The hyperfine ground state of a donor with 63 nuclei

A spin 1/2, S₁, has H = Σ A S₁·I (model values, MHz) with 1 × ⁷⁵As (I = 3/2, A = 50), 4 × ²⁹Si (I = 1/2, A = 40), 4 × ²⁹Si (I = 1/2, A = 30), 6 × ²⁹Si (I = 1/2, A = 24), 6 × ²⁹Si (I = 1/2, A = 20), 6 × ²⁹Si (I = 1/2, A = 6), 12 × ²⁹Si (I = 1/2, A = 2) and 24 × ²⁹Si (I = 1/2, A = 1). Bound the lowest energy E₀.

Bounds are rounded outwards (lower ones down, upper ones up), term by term in the sums for δ. Errors come from the printed bounds.

E₀ is at least the sum of the minima of H's parts, and for spins a ≤ b a dot product lies between −a(b+1) and ab. Nucleus by nucleus, E₀ ≥ −50×(1/2)×(3/2 + 1) − 4×40×(1/2)×(1/2 + 1) − 4×30×(1/2)×(1/2 + 1) − 6×24×(1/2)×(1/2 + 1) − 6×20×(1/2)×(1/2 + 1) − 6×6×(1/2)×(1/2 + 1) − 12×2×(1/2)×(1/2 + 1) − 24×1×(1/2)×(1/2 + 1) = −533.5.

Call the groups' total spins S₂ to S₉. A star of bonds has no sign problem, so by Perron–Frobenius the ground state has each at its largest size, K = 3/2 for S₂, 4×1/2 = 2 for S₃, 4×1/2 = 2 for S₄, 6×1/2 = 3 for S₅, 6×1/2 = 3 for S₆, 6×1/2 = 3 for S₇, 12×1/2 = 6 for S₈ and 24×1/2 = 12 for S₉. Lieb–Mattis gives its total spin, S = |3/2 + 2 + 2 + 3 + 3 + 3 + 6 + 12 − 1/2| = 32. The collinear state gives E₀ ≤ −(1/2)×(50×3/2 + 40×2 + 30×2 + 24×3 + 20×3 + 6×3 + 2×6 + 1×12) = −194.5, and group by group E₀ ≥ −50×(1/2)×(3/2 + 1) − 40×(1/2)×(2 + 1) − 30×(1/2)×(2 + 1) − 24×(1/2)×(3 + 1) − 20×(1/2)×(3 + 1) − 6×(1/2)×(3 + 1) − 2×(1/2)×(6 + 1) − 1×(1/2)×(12 + 1) = −281.

Slice the couplings into nested layers, each with one coupling to a sum of spins S(…):
  10 S₁·S₂ ≥ −10×(1/2)×(3/2 + 1) = −12.5
  10 S₁·S(2,3) ≥ −10×(1/2)×(7/2 + 1) = −22.5
  6 S₁·S(2,3,4) ≥ −6×(1/2)×(11/2 + 1) = −19.5
  4 S₁·S(2,3,4,5) ≥ −4×(1/2)×(17/2 + 1) = −19
  14 S₁·S(2…6) ≥ −14×(1/2)×(23/2 + 1) = −87.5
  4 S₁·S(2…7) ≥ −4×(1/2)×(29/2 + 1) = −31
  S₁·S(2…8) ≥ −1×(1/2)×(41/2 + 1) = −10.75
  S₁·S(2…9) ≥ −1×(1/2)×(65/2 + 1) = −16.75
So E₀ ≥ −219.5.

For spin 1/2 and A > 0 the ground state has every group up and the central spin down, mixed with single flip-flops. Its energy is −ΣAK/2 − δ, where the secular equation reads δ = Σ A²K/(2ΣAK + 2δ − A). Here 2ΣAK = 778 and A²K = 50²×3/2 = 3750, 40²×2 = 3200, 30²×2 = 1800, 24²×3 = 1728, 20²×3 = 1200, 6²×3 = 108, 2²×6 = 24, 1²×12 = 12. The right side falls with δ, so upper and lower bounds alternate, starting from half the largest A:
  δ ≤ 25 gives δ ≥ 3750/778 + 3200/788 + 1800/798 + 1728/804 + 1200/808 + 108/822 + 24/826 + 12/827 ≥ 4.82 + 4.06 + 2.25 + 2.14 + 1.48 + 0.13 + 0.02 + 0.01 = 14.91
  δ ≥ 14.91 gives δ ≤ 3750/757.82 + 3200/767.82 + 1800/777.82 + 1728/783.82 + 1200/787.82 + 108/801.82 + 24/805.82 + 12/806.82 ≤ 4.95 + 4.17 + 2.32 + 2.21 + 1.53 + 0.14 + 0.03 + 0.02 = 15.37
  δ ≤ 15.37 gives δ ≥ 3750/758.74 + 3200/768.74 + 1800/778.74 + 1728/784.74 + 1200/788.74 + 108/802.74 + 24/806.74 + 12/807.74 ≥ 4.942 + 4.162 + 2.311 + 2.202 + 1.521 + 0.134 + 0.029 + 0.014 = 15.315
  δ ≥ 15.315 gives δ ≤ 3750/758.63 + 3200/768.63 + 1800/778.63 + 1728/784.63 + 1200/788.63 + 108/802.63 + 24/806.63 + 12/807.63 ≤ 4.944 + 4.164 + 2.312 + 2.203 + 1.522 + 0.135 + 0.03 + 0.015 = 15.325
So E₀ ≥ −(778/4 + 15.325) = −209.825, and E₀ ≤ −209.815.

From above, couple spins of sizes a and b to c (a ⊗ b → c), step by step. In a coupled state Sᵢ acts as gᵢS(X) (projection theorem), with g = 1 at first. Joining X to Y adds the energy G times the product S(X)·S(Y), where G = Σ A gᵢgⱼ over the bonds between them:
  Align S(2…6) to 23/2: g = 3/23 for spin 3/2, 4/23 for spin 2 and 6/23 for spin 3.
  Align S(7,8,9) to 21: g = 1/7 for spin 3, 2/7 for spin 6 and 4/7 for spin 12.
  S₁ with S(2…6), 1/2 ⊗ 23/2 → 11: product (132 − 0.75 − 143.75)/2 = −6.25, G = 50×(3/23) + 40×(4/23) + 30×(4/23) + 24×(6/23) + 20×(6/23) = 694/23, energy −8675/46; g scales by (0.75 − 6.25)/132 = −1/24 and 25/24.
  S(1…6) with S(7,8,9), 11 ⊗ 21 → 32: product (1056 − 132 − 462)/2 = 231, G = 6×(−1/24)×(1/7) + 2×(−1/24)×(2/7) + 1×(−1/24)×(4/7) = −1/12, energy −19.25.
So E₀ ≤ −8675/46 − 19.25 = −19121/92, with S = 32.

Diagonalizing 9 states certifies −209.8210 ≤ E₀ ≤ −209.8209 MHz. Measured from the upper end, and relative to the 15.3209 that it gains below the collinear state, the errors are 2113% for nuclei, 465% for groups, 63% for layers, 0.027% for δ's lower bound on E₀ and 13% for the coupled state. At total Sᶻ = 32, ⟨Sᶻ⟩ ≈ −0.462 for S₁, 1.487 for S₂, 1.990 for S₃, 1.994 for S₄, 2.995 for S₅, 2.996 for S₆, 3.000 for S₇, 6.000 for S₈ and 12.000 for S₉.